Bose–Hubbard model on the diamond lattice at fixed chemical potential: moment bootstrap

Each site of the infinite diamond lattice holds any number of bosons, n = b†b. A site has 4 neighbours.
H = −Σ_⟨ij⟩ (b_i†b_j + h.c.) + 3 Σ n_i(n_i − 1) − (7/2) Σ n_i.
Bound e, the lowest energy per site over all particle numbers.

Bounds and proved ranges are rounded outwards (lower ends down, upper ends up). Gaps come from the rounded bounds.

For a first lower bound, dropping (b_i − b_j)†(b_i − b_j) ≥ 0 from every bond leaves 3n(n − 1) − (15/2)n on each site. For n = 0, 1, 2, … this convex function starts 0, −15/2, −9, −9/2, 6, so e ≥ −9.

Trial states give the upper bounds −6.313 from a mean-field product with ⟨n⟩ = 1.55 and |⟨b⟩| = 1.15; −6.352 from a product of clusters of 4 sites.

The bootstrap works with the moments of a large periodic lattice's ground state, which stays a ground state when averaged over the space group, complex conjugation and the global phase. Let 1 be a neighbour of site 0, and average over the choices. Then
e = −(7/2)⟨n⟩ + 3⟨b†²b²⟩ − 4⟨b₀†b₁⟩.
Minimizing this under constraints that the ground state obeys gives a lower bound. For any operators O, the matrix ⟨O†O′⟩ is positive (positivity), and ⟨[H, O]⟩ = 0 (stationarity). As no O can lower the energy, the matrix G(O, O′) = ½⟨O†[H, O′] + O′†[H, O]⟩ is positive too (stability). For example,
G(b, b) = (7/2)⟨n⟩ − 6⟨b†²b²⟩ + 4⟨b₀†b₁⟩
G(b†, b†) = −7/2 + (17/2)⟨n⟩ + 6⟨b†²b²⟩ − 4⟨b₀†b₁⟩
G(n, n) = 4⟨b₀†b₁⟩
G(b², b²) = ⟨b†²b²⟩ − 12⟨b†³b³⟩ + 8⟨b₀†²b₀b₁⟩
G(b†b², b†b²) = −(5/2)⟨b†²b²⟩ − (29/2)⟨b†³b³⟩ − 6⟨b†⁴b⁴⟩ + 8⟨b₀†²b₀b₁⟩ + 4⟨b₀†³b₀²b₁⟩
G(b†², b†²) = −2 + 68⟨n⟩ + 71⟨b†²b²⟩ + 12⟨b†³b³⟩ − 16⟨b₀†b₁⟩ − 8⟨b₀†²b₀b₁⟩
G(b, b†b²) = −(5/2)⟨b†²b²⟩ − 6⟨b†³b³⟩ + 4⟨b₀†²b₀b₁⟩

The first rung is positivity for the operators 1, b₀², b₀³, and b, b† and n on site 0 and its 4 neighbours. Later rungs add stationarity and stability, which grow with the moments in use, and these groups of operators with their adjoints (not counting any that the first rung has):
hops (8 operators): b_i†b_j, n_j on bonds at site 0
far (24 operators): b within two steps
two-step (36 operators): b_i†b_k for two-step paths that contain site 0
cubics (42 operators): b_i, n_i b_i, n_i b_j, b_i†b_j² on the hops' bonds
pairs (17 operators): b_i², b_i b_j there
quartics (25 operators): b_i†²b_i², b_i†²b_i b_j, n_i n_j there
integers: ⟨O†(n₀ − m)(n₀ − m − 1)O′⟩ is positive, for m = 0…3 and O of degree 2 or less
Each dual certificate is checked in interval arithmetic. Its residual is controlled by a priori bounds ⟨b†ᵏbᵏ⟩ ≤ 2.3, 2.9, 2.8, 3.2, … for k = 1, 2, …, which follow from G(bᵏ, bᵏ) ≥ 0.

Each row keeps the earlier constraints. Where there was a choice, the first column shows the gap that each candidate would leave, and the best was taken. Gaps to −6.352 are relative to the size of the best trial state's hopping energy, which is 5.33.
gap if added | added | moments | largest matrix | e ≥ | gap | seconds (other candidates excluded)
– | first rung | 7 | 6 | −9.188 | 53% | 0.02
– | stationarity and stability | 11 | 6 | −9.188 | 53% | 0.02
hops 12%, far 53%, two-step 27%, cubics 18%, pairs 53%, quartics 41%, integers 50% | hops | 32 | 14 | −7.009 | 12% | 0.03
far 12%, two-step 9.0%, cubics 8.4%, pairs 9.6%, quartics 7.6%, integers 12% | quartics | 73 | 39 | −6.757 | 7.6% | 0.07
far 7.5%, two-step 5.2%, cubics 6.8%, pairs 7.6%, integers 7.3% | two-step | 129 | 75 | −6.631 | 5.2% | 0.2
far 4.9%, cubics 4.8%, pairs 5.2%, integers 5.2% | cubics | 193 | 75 | −6.607 | 4.8% | 0.4
far 3.9%, pairs 4.8%, integers 4.7% | far | 245 | 75 | −6.560 | 3.9% | 0.7
pairs 3.9%, integers 3.9% | integers | 251 | 75 | −6.559 | 3.9% | 0.7
– | pairs | 251 | 75 | −6.559 | 3.9% | 0.8
The last rung has 28 stationarity equations. Its gap is 6.9% without stability, 5.2% without quartics, 4.9% without two-step, 4.8% without cubics, 4.8% without hops, 4.7% without far, 4.0% without stationarity and still 3.9% without integers or without pairs.

Some optimal moments of the first and last rungs follow. They are uncertified, and quantities at an optimum use their unrounded values. Extremizing a moment on the last rung, with the energy held below the best trial state's, proves a range for it. A dash marks a first-rung moment that isn't in e.
moment | first rung | last rung | proved range
⟨n⟩ | 1.75 | 1.57 | 1.45 to 1.66
⟨b†²b²⟩ | 1.31 | 1.46 | 1.19 to 1.68
⟨b₀†b₁⟩ | 1.75 | 1.36 | 1.20 to 1.44
⟨n₀n₁⟩ | – | 2.36 | 2.02 to 2.66
⟨b†³b³⟩ | – | 0.70 | 0.47 to 0.86
At the last optimum, G(b, b†b²)² ≤ G(b, b) G(b†b², b†b²) reads 1.17² ≤ 2.18 × 2.74. The density is strictly between 1 and 2, which excludes a Mott insulator of integer filling. In all, −6.559 ≤ e ≤ −6.352. Fitted to the last rung's moments, the operator A ≈ b₀ + 0.65n₀b₀ − 0.44 Σ_j b_j + 0.055n₀ Σ_j b_j − 0.068 Σ_j n_j b_j has ⟨A†A⟩ = 0.0060 before rounding, against 1.6 for its first term alone, so its square is a nearly tight constraint.

With stationarity, stability, hops, quartics and two-step added, at other chemical potentials:
coefficient of Σ n | e ≥ | trial state's e | ⟨n⟩
−1/2 | −2.72 | −2.49 | 0.74 to 1.18
−2 | −4.48 | −4.22 | 1.01 to 1.45
−5 | −9.19 | −8.87 | 1.55 to 1.98
−13/2 | −12.13 | −11.79 | 1.82 to 2.24